Temple and Lehmann bounds for a wine-bottle well in the s wave

In the continuum in three dimensions, H = −∇² + V(r) (ħ = 1, mass ½), with V(r) = −3(1 + 2r²)e^(−r²). Bound the lowest level E with ℓ = 0, using N-term polynomials in r times r e^(−r) or in r² times r e^(−0.4r²) as reduced radial functions. Errors are relative to the binding energy.

Bounds are rounded outwards (lower ones down, upper ones up). Errors and the gap come from the printed numbers.

Temple's bound, E ≥ ⟨H⟩ − σ²/(ρ − ⟨H⟩) with σ² = ⟨H²⟩ − ⟨H⟩², follows from (H − E)(H − ρ) ≥ 0. It needs a ρ above ⟨H⟩ and no higher than the rest of this sector's spectrum. Bargmann's limit on the number of levels, ∫ r max(−V, 0) dr ≈ 4.500, doesn't exclude a second one, but a validated node count does, so ρ = 0. For reference, node counting gives −1.200374 < E < −1.200373. The tables give the N-term Ritz upper bound, that state's variance and Temple bound, and Lehmann's lower bound. Brackets give errors from the middle of the node count's interval.

For u = r e^(−r), Hu/u = 2/r − 1 − 3e^(−r²) − 6r²e^(−r²). ⟨1/r⟩ = 1, ⟨e^(−r²)⟩ ≈ 0.273616 and ⟨r²e^(−r²)⟩ ≈ 0.199785, so ⟨H⟩ ≈ −1.01956. The square is 4/r² − 4/r + 1 − 12e^(−r²)/r + 6e^(−r²) − 24r e^(−r²) + 12r²e^(−r²) + 9e^(−2r²) + 36r²e^(−2r²) + 36r⁴e^(−2r²), so ⟨H²⟩ ≈ 8.0000 − 4.0000 + 1.0000 − 5.8111 + 1.6417 − 5.0553 + 2.3974 + 1.4011 + 2.5056 + 2.0606 ≈ 4.1400 and σ² ≈ 3.1005. Temple subtracts 3.1005/1.0196 ≈ 3.041.
With u normalized and ru added, the matrices of 1, H and H² are S ≈ [[1, 1.5], [1.5, 3]], H ≈ [[−1.01956, −1.46088], [−1.46088, −1.26718]] and G ≈ [[4.14001, −0.0869677], [−0.0869677, 5.12675]]. From the unrounded entries, Ritz's equation is λ² − 0.0756777λ − 1.12292 ≈ 0. Lehmann's bound, the best Temple bound in the span, is the root below ρ of det(G − ρH − λ(H − ρS)), here λ² − 12.7374λ − 25.1930 ≈ 0.
N | Ritz | its σ² | its Temple bound | Lehmann
1 | −1.019 (15%) | 3.10 | −4.07 (239%) | −4.07 (239%)
2 | −1.02 (15%) | 3.66 | −4.61 (284%) | −1.75 (46%)
3 | −1.103 (8.1%) | 1.11 | −2.11 (76%) | −1.49 (24%)
4 | −1.170 (2.5%) | 0.289 | −1.42 (18%) | −1.41 (17%)
6 | −1.189 (0.95%) | 0.915 | −1.96 (63%) | −1.34 (12%)
8 | −1.1945 (0.49%) | 0.208 | −1.37 (14%) | −1.233 (2.7%)
At N = 8 (1.6 s), the Ritz state's innermost 1% of probability carries 64% of σ², and its outermost 1% carries 2%.

For u = r e^(−0.4r²), Hu/u = 2.4 − 0.64r² − 3e^(−r²) − 6r²e^(−r²). ⟨r²⟩ = 15/8 = 1.875, ⟨e^(−r²)⟩ = 8/27 ≈ 0.296296 and ⟨r²e^(−r²)⟩ = 20/81 ≈ 0.246914, so ⟨H⟩ ≈ −1.17037. The square is 5.76 − 3.072r² + 0.4096r⁴ − 14.4e^(−r²) − 24.96r²e^(−r²) + 7.68r⁴e^(−r²) + 9e^(−2r²) + 36r²e^(−2r²) + 36r⁴e^(−2r²), so ⟨H²⟩ ≈ 5.76000 − 5.76000 + 2.40000 − 4.26667 − 6.16296 + 2.63374 + 1.37449 + 2.94533 + 2.62976 ≈ 1.55369 and σ² ≈ 0.18392. Temple subtracts 0.18392/1.1704 ≈ 0.1571.
Adding r²u gives S ≈ [[1, 1.875], [1.875, 5.85938]], H ≈ [[−1.17037, −2.04835], [−2.04835, 0.126529]] and G ≈ [[1.55369, 3.42672], [3.42672, 15.901]]. From the unrounded entries, Ritz's equation is λ² − 0.405426λ − 1.85337 ≈ 0. Lehmann's is λ² − 1.00722λ − 2.98418 ≈ 0.
N | Ritz | its σ² | its Temple bound | Lehmann
1 | −1.170 (2.5%) | 0.184 | −1.33 (11%) | −1.33 (11%)
2 | −1.173 (2.3%) | 0.155 | −1.31 (9.1%) | −1.296 (8.0%)
3 | −1.1947 (0.47%) | 0.0673 | −1.252 (4.3%) | −1.249 (4.1%)
4 | −1.1974 (0.25%) | 0.0497 | −1.239 (3.2%) | −1.239 (3.2%)
6 | −1.1993 (0.089%) | 0.0235 | −1.219 (1.6%) | −1.218 (1.5%)
8 | −1.20012 (0.021%) | 0.00689 | −1.2059 (0.46%) | −1.2055 (0.43%)
At N = 8 (90 ms), the Ritz state's innermost 1% of probability carries 11% of σ², and its outermost 1% carries 13%.

With ρ = 0, the tables give at best −1.2055 ≤ E ≤ −1.20012, a gap of 0.45%.